Weighted clusters for the spin-1/2 J–Q model on an eight-coordinated tetragonal net, Q = 0.5

Spins 1/2 sit on an infinite eight-coordinated tetragonal net. Its 3D cell has two sites (A1, A2), and A2(0,1,0) is A2 shifted by (0,1,0) cells. Each cell's eight bonds are equivalent, with J = 1: A1–A2, A1–A2(0,1,0), A1–A2(2,0,0), A1–A2(0,1,−1), A1–A2(0,−1,−1), A1–A2(2,1,0), A1–A2(1,1,−1), A1–A2(1,−1,−1).
H = Σ J Sᵢ·Sⱼ − Q Σ R counts each bond once, with Q = 0.5 and ħ = 1. Each cell has a term R on the rings A1–A2(0,1,−1)–A1(0,2,0)–A2(1,1,−1), A1–A2(0,1,0)–A1(0,1,0)–A2(2,1,0), A1–A2(1,−1,−1)–A1(1,0,0)–A2(1,1,−1) and A1–A2(2,0,0)–A1(2,0,0)–A2(2,1,0). On a ring 1–2–3–4, R = Π₁₂Π₃₄ + Π₁₄Π₂₃, with the singlet projector Πᵢⱼ = 1/4 − Sᵢ·Sⱼ. Bound the ground-state energy per site, e.

Bounds are rounded outwards (lower ones down, upper ones up). Unless stated otherwise, gaps and percentages come from the printed numbers.

Let c be the mean of ⟨S·S⟩ over the bonds and r that of ⟨R⟩ over the rings. Then e = 4c − r. One bond has S·S = −3/4, 1/4 at total spin 0, 1, with levels −0.75, 0.25. R lies between 0 and 3/2. Term by term, e ≥ −6 × 0.75 = −4.5000.

Any state bounds e from above. These repeat a unit along the given cell vectors, perhaps with commuting or disjoint gates on top, so that interval arithmetic can evaluate them on the infinite lattice.
optimized unit | repeated by | e ≤
two unentangled spins | (1,0,0) (0,1,0) (0,0,1) | −1.5 + 10⁻⁶
one 14-site cluster | (2,−1,−1) (1,2,0) (1,0,1) | −1.5864
one 14-site cluster joined by three 4-site and one 2-site gate | (2,−1,−1) (1,2,0) (1,0,1) | −1.6373

For Anderson's cluster bound, spread one cell's total couplings, 8 for c and −2 for r, over the matching terms in a cluster, to make an operator W. Averaged over its symmetry copies, ⟨W⟩ = 2e in the ground state, so e ≥ λ/2 for its lowest eigenvalue λ. The weights can be tuned, and other terms added with weights that cancel over equivalent places, since neither changes that average. These are six of 41 clusters tried with tuned weights, each the best trade-off of bound and simplicity in its size range, except V, picked as a weaker contrast:
I, a bond with four of its 14 neighbours: A1, A2, A1(0,−1,0), A2(0,1,0), A1(−2,0,0), A2(2,0,0)
II, a bond with six of its 14 neighbours: A1, A2, A1(0,−1,0), A2(0,1,0), A1(−2,0,0), A2(2,0,0), A1(0,1,1), A2(0,−1,−1)
III, A1 with its eight neighbours and two further sites: A1, A2(0,1,−1), A2(1,1,−1), A2(0,1,0), A2(2,1,0), A2, A2(2,0,0), A2(0,−1,−1), A2(1,−1,−1), A1(−1,0,0), A1(0,−1,0)
IV, A1 with its eight neighbours and four further sites: A1, A2, A2(0,1,0), A2(2,0,0), A2(0,1,−1), A2(0,−1,−1), A2(2,1,0), A2(1,1,−1), A2(1,−1,−1), A1(2,0,0), A1(−2,0,0), A1(0,2,0), A1(0,−2,0)
V, a square with eight of its 24 neighbours and one further site: A1, A2, A1(0,−1,0), A2(2,0,0), A1(0,1,1), A1(0,−1,1), A1(1,1,1), A1(1,−1,1), A2(1,0,0), A2(0,1,0), A2(0,−1,0), A2(2,1,0), A2(2,−1,0)
VI, A1 with its eight neighbours and five further sites: A1, A2(0,1,−1), A2(1,1,−1), A2(0,1,0), A2(2,1,0), A2, A2(2,0,0), A2(0,−1,−1), A2(1,−1,−1), A1(−1,0,0), A1(0,−1,0), A1(0,1,0), A1(1,0,0), A1(−2,0,0)

The table has certified lower bounds on e, with the number of free weights in brackets. The gap is from a row's best bound to the best trial state's energy, relative to 1.5123, that state's depth below the infinite-temperature energy −0.125.
cluster | sites | bonds | equal weights | tuned weights | added pair terms | added four-site terms | gap | seconds
I | 6 | 7 | −3.0634 | −2.6910 (3) | none free | −2.6910 (4) | 70% | <0.1
II | 8 | 9 | −2.7621 | −2.3738 (4) | −2.3738 (6) | −2.3738 (7) | 49% | 0.1
III | 11 | 12 | −2.4444 | −1.9369 (5) | −1.9274 (19) | not run | 19% | 0.3
IV | 13 | 16 | −2.4554 | −1.9154 (1) | −1.9123 (2) | none free | 18% | 0.5
V | 13 | 16 | −2.3528 | −2.3000 (4) | −2.2502 (13) | not run | 41% | 0.7
VI | 14 | 18 | −2.4333 | −1.9115 (11) | −1.9066 (40) | not run | 18% | 23
On VI, tuned weights close 66% of the gap from −2.4333 and added pair terms 0.62%. The 11 sites of III beat the 13 of V by 0.3228.

Number the sites of VI from 1 to 14. Each row's terms share its weight evenly.
for | terms | equal weight | mean in a ground state of that W | tuned weight
c | 1–2, 1–8 | 8/9 | −0.241 | 2.68
c | 1–3, 1–9 | 8/9 | −0.241 | 2.68
c | 1–4, 1–6 | 8/9 | −0.332 | 2.23
c | 1–5, 1–7 | 8/9 | −0.220 | 2.71
c | 2–10, 8–10 | 8/9 | −0.496 | −0.48
c | 3–13, 9–13 | 8/9 | −0.496 | −0.48
c | 4–12, 6–11 | 8/9 | −0.315 | −0.44
c | 4–14, 6–14 | 8/9 | −0.454 | −0.44
c | 5–12, 7–11 | 8/9 | −0.620 | −0.46
r | 10–8–1–2 | −0.4 | 0.873 | −0.42
r | 1–9–13–3 | −0.4 | 0.873 | −0.42
r | 1–4–12–5, 11–6–1–7 | −0.8 | 0.918 | −0.78
r | 14–6–1–4 | −0.4 | 0.988 | −0.38
Equal weights let c be −0.620 on 5–12 but −0.220 on the equivalent 1–5. Tuning gives these two terms the weights −0.23 and 1.4, and both means become −0.309 in a mixture of the tuned W's lowest states. For total Sᶻ = 2, 3, 4, 5, 6, W's lowest levels are −3.8249, −3.8249, −3.8249, −3.8116, −3.7837, and no other sector goes below the least of them. With these rounded weights, interval Cholesky factorization proves W ≥ −3.8249, so e ≥ −1.9125. The table's −1.9115 comes from a separate certificate, with the weights tuned to seven decimals.

That optimum still tells apart operators that the lattice makes equivalent. Added terms equalize the sets (a) and (b) in turn, each the best of up to four tried, using eleven of the 29 further free weights.
set | added terms | mean just before its turn | weight
(a) | S·S on 1–10 | 0.226 | −0.745
(a) | S·S on 1–11, 1–12 | 0.229 | −0.528
(a) | S·S on 1–13 | 0.226 | −0.36
(a) | S·S on 2–3, 8–9 | 0.248 | 0.072
(a) | S·S on 4–6 | 0.248 | 0.534
(a) | S·S on 5–7 | 0.248 | 0.56
(a) | S·S on 10–14 | 0.213 | 0.467
(b) | S·S on 1–14 | 0.246 | −1.4
(b) | S·S on 2–8 | 0.250 | 0.7
(b) | S·S on 3–9 | 0.250 | 0.706
(b) | S·S on 4–5, 6–7 | 0.249 | 0.377
(b) | S·S on 10–13 | 0.249 | −0.268
(b) | S·S on 11–12 | 0.249 | −0.115
The 13 earlier weights are now 2.763, 2.67, 2.377, 2.823, −0.548, −0.635, −0.495, −0.458, −0.497, −0.416, −0.483, −0.755, −0.346. With this rounding, W ≥ −3.8149, so e ≥ −1.9075, a gain of 0.005. With unrounded weights, the two steps bring 70% and 30% of the gain. The table's −1.9066 comes from a separate certificate, with all 40 free weights tuned to seven decimals.

The best lower bound is the table's entry for VI with added pair terms, whose certificate isn't printed. So −1.9066 ≤ e ≤ −1.6373, which is 0.1373 to 0.4066 below the unentangled state's −1.5.
uncertified mean | optimum of cluster VI | best trial state | difference × coefficient in e
c | −0.3103 | −0.2709 | 0.1576
r | 0.6654 | 0.5536 | 0.1118
The last column adds up to 0.2694, which differs from cluster VI's gap of 0.2693 owing to rounding.

Retuning cluster IV, without added terms, at other values of Q gives these bounds, beside its uncertified means:
Q | e ≥ | c | r
−0.1 | −1.1229 | −0.31 | 0.63
0.1 | −1.3799 | −0.31 | 0.65
0.3 | −1.6453 | −0.31 | 0.67
0.7 | −2.1886 | −0.31 | 0.69
0.9 | −2.4637 | −0.31 | 0.69
1.3 | −3.0178 | −0.30 | 0.69
Used as a trial state at another Q, the original ground state has energy e + (−2r)(Q − 0.5), which can't be below that row's bound. Since e ≤ −1.6373, Q = 1.3 gives r ≤ (−3.0178 + 1.6373)/(−1.6) ≤ 0.863 and Q = −0.1 gives r ≥ (−1.1229 + 1.6373)/1.2 ≥ 0.428.